Handy–Bessis bounds for a superconducting island with Josephson energy −20 cos φ + 0.2 cos 4φ

A superconducting island has H = 4n² + V in units of its charging energy e²/2C, with V = −20 cos φ + 0.2 cos 4φ. The phase φ has period 2π, and n = −i d/dφ counts Cooper pairs, with no cut-off. V has a local minimum of −19.8 at φ = 0; a local maximum of 20.2 at φ = π. Bound the lowest level, E₀.

Bounds, including derived ones, are rounded outwards (lower ones down, upper ones up). Widths come from the printed numbers.

The lowest state has no node, so cₜ = ∫ψ cos tφ dφ are the moments of a positive measure. For a test function h, (H − E)h = R with
  R = −4h″ + (−20 cos φ + 0.2 cos 4φ − E)h.
At E = E₀, ∫Rψ dφ = 0. Taking h = cos tφ gives
  0.1cₜ₊₄ − 10cₜ₊₁ + [4t² − E]cₜ − 10cₜ₋₁ + 0.1cₜ₋₄ = 0
With c₀ = 1, in terms of E, c₁, c₂ and c₃,
  c₄ = 5E + 100c₁
  c₅ = 100 − 40c₁ + 10Ec₁ + 100c₂ − c₃
  c₆ = 100c₁ − 161c₂ + 10Ec₂ + 100c₃
  c₇ = 500E + 9999c₁ + 100c₂ − 360c₃ + 10Ec₃
  c₈ = 9999 − 3200E + 50E² − 68000c₁ + 2000Ec₁ + 10000c₂

Their Toeplitz matrix must be positive. Where that fails, some h has R > 0, which the integral above forbids at E₀. At E = −15,
  h = 2.1 + cos φ + cos 2φ
  h″ = −cos φ − 4 cos 2φ
  R = 21.5 − 33 cos φ + 21.1 cos 2φ − 9.9 cos 3φ + 0.42 cos 4φ + 0.1 cos 5φ + 0.1 cos 6φ
R is positive, with minimum 0.32 at φ = 0. As h > 0 too, the local energy E + R/h exceeds E, and E₀ > −15 (Barta).
At E = −13.97,
  h = 129.6 + 176 cos φ + 63 cos 2φ + 13 cos 3φ + cos 4φ
  h″ = −176 cos φ − 252 cos 2φ − 117 cos 3φ − 16 cos 4φ
  R = 50.612 − 57.98 cos φ + 4.41 cos 2φ + 27.21 cos 3φ − 26.11 cos 4φ + 7.6 cos 5φ + 6.3 cos 6φ + 1.3 cos 7φ + 0.1 cos 8φ
R is positive, with minimum 1.1 at φ ≈ ±0.467. Also h > 0, so E₀ > −13.97.
At E = −11,
  h = −0.5 − 2 cos φ − cos 2φ
  h″ = 2 cos φ + 4 cos 2φ
  R = 14.5 − 10 cos φ − 7.1 cos 2φ + 9.8 cos 3φ − 0.1 cos 4φ − 0.2 cos 5φ − 0.1 cos 6φ
R is positive, with minimum 0.74 at φ ≈ ±0.798. Here h changes sign at φ ≈ ±1.36. Kept only where h < 0, so that hR < 0, the test function is a trial state of energy below E, so E₀ < −11.
At E = −13.87,
  h = −132 − 190 cos φ − 66 cos 2φ − 14 cos 3φ − cos 4φ
  h″ = 190 cos φ + 264 cos 2φ + 126 cos 3φ + 16 cos 4φ
  R = 69.06 − 96.7 cos φ + 61.98 cos 2φ − 47.18 cos 3φ + 35.73 cos 4φ − 9 cos 5φ − 6.6 cos 6φ − 1.4 cos 7φ − 0.1 cos 8φ
R is positive, with minimum 1.7 at φ ≈ ±0.888. Here h changes sign at φ ≈ ±2.62, so E₀ < −13.87.
The table has the best bounds found as more moments are used, each with an exactly checked h. Diagonalization guides the search for E. The interval's width is relative to the first excitation energy, E₁ − E₀ ≈ 11.5.

moments up to | largest parity block | E₀ | width | seconds
harmonic 4 | 3 | [−19.9, 20.3] | 3.5 | 0.03
harmonic 6 | 4 | [−14.9, −11.7] | 0.28 | 0.03
harmonic 8 | 5 | [−13.959, −13.888] | 0.0062 | 0.03
harmonic 10 | 6 | [−13.9264, −13.9202] | 5.4×10⁻⁴ | 0.04
harmonic 12 | 7 | [−13.923260, −13.923232] | 2.4×10⁻⁶ | 0.05
harmonic 14 | 8 | [−13.9232477, −13.9232445] | 2.8×10⁻⁷ | 0.05

Let E* be the lowest level for V = −20 cos φ + 0.1 cos 4φ. With test functions h,
  R = −4h″ + (−20 cos φ + 0.1 cos 4φ − E)h
  0.05cₜ₊₄ − 10cₜ₊₁ + [4t² − E]cₜ − 10cₜ₋₁ + 0.05cₜ₋₄ = 0
  c₄ = 10E + 200c₁
  c₅ = 200 − 80c₁ + 20Ec₁ + 200c₂ − c₃
  c₆ = 200c₁ − 321c₂ + 20Ec₂ + 200c₃
At E = −13.94,
  h = 80.4 + 111.3 cos φ + 40 cos 2φ + 8 cos 3φ + cos 4φ
  h″ = −111.3 cos φ − 160 cos 2φ − 72 cos 3φ − 16 cos 4φ
  R = 7.826 − 10.878 cos φ + 6.6 cos 2φ − 4.915 cos 3φ + 5.98 cos 4φ − 4.435 cos 5φ + 2 cos 6φ + 0.4 cos 7φ + 0.05 cos 8φ
R is positive, with minimum 0.18 at φ ≈ ±0.502. Also h > 0, so E* > −13.94.
At E = −13.92,
  h = −79.6 − 111.7 cos φ − 39.8 cos 2φ − 8 cos 3φ − cos 4φ
  h″ = 111.7 cos φ + 159.2 cos 2φ + 72 cos 3φ + 16 cos 4φ
  R = 8.918 − 12.064 cos φ + 4.194 cos 2φ + 3.055 cos 3φ − 5.88 cos 4φ + 4.415 cos 5φ − 1.99 cos 6φ − 0.4 cos 7φ − 0.05 cos 8φ
R is positive, with minimum 0.20 at φ = 0. Here h < 0, so the local energy E + R/h is below E, and E* < −13.92.
Moments up to harmonic 14 put E* in [−13.9300194, −13.9300185], and E* − E₀ in [−0.0067749, −0.0067708].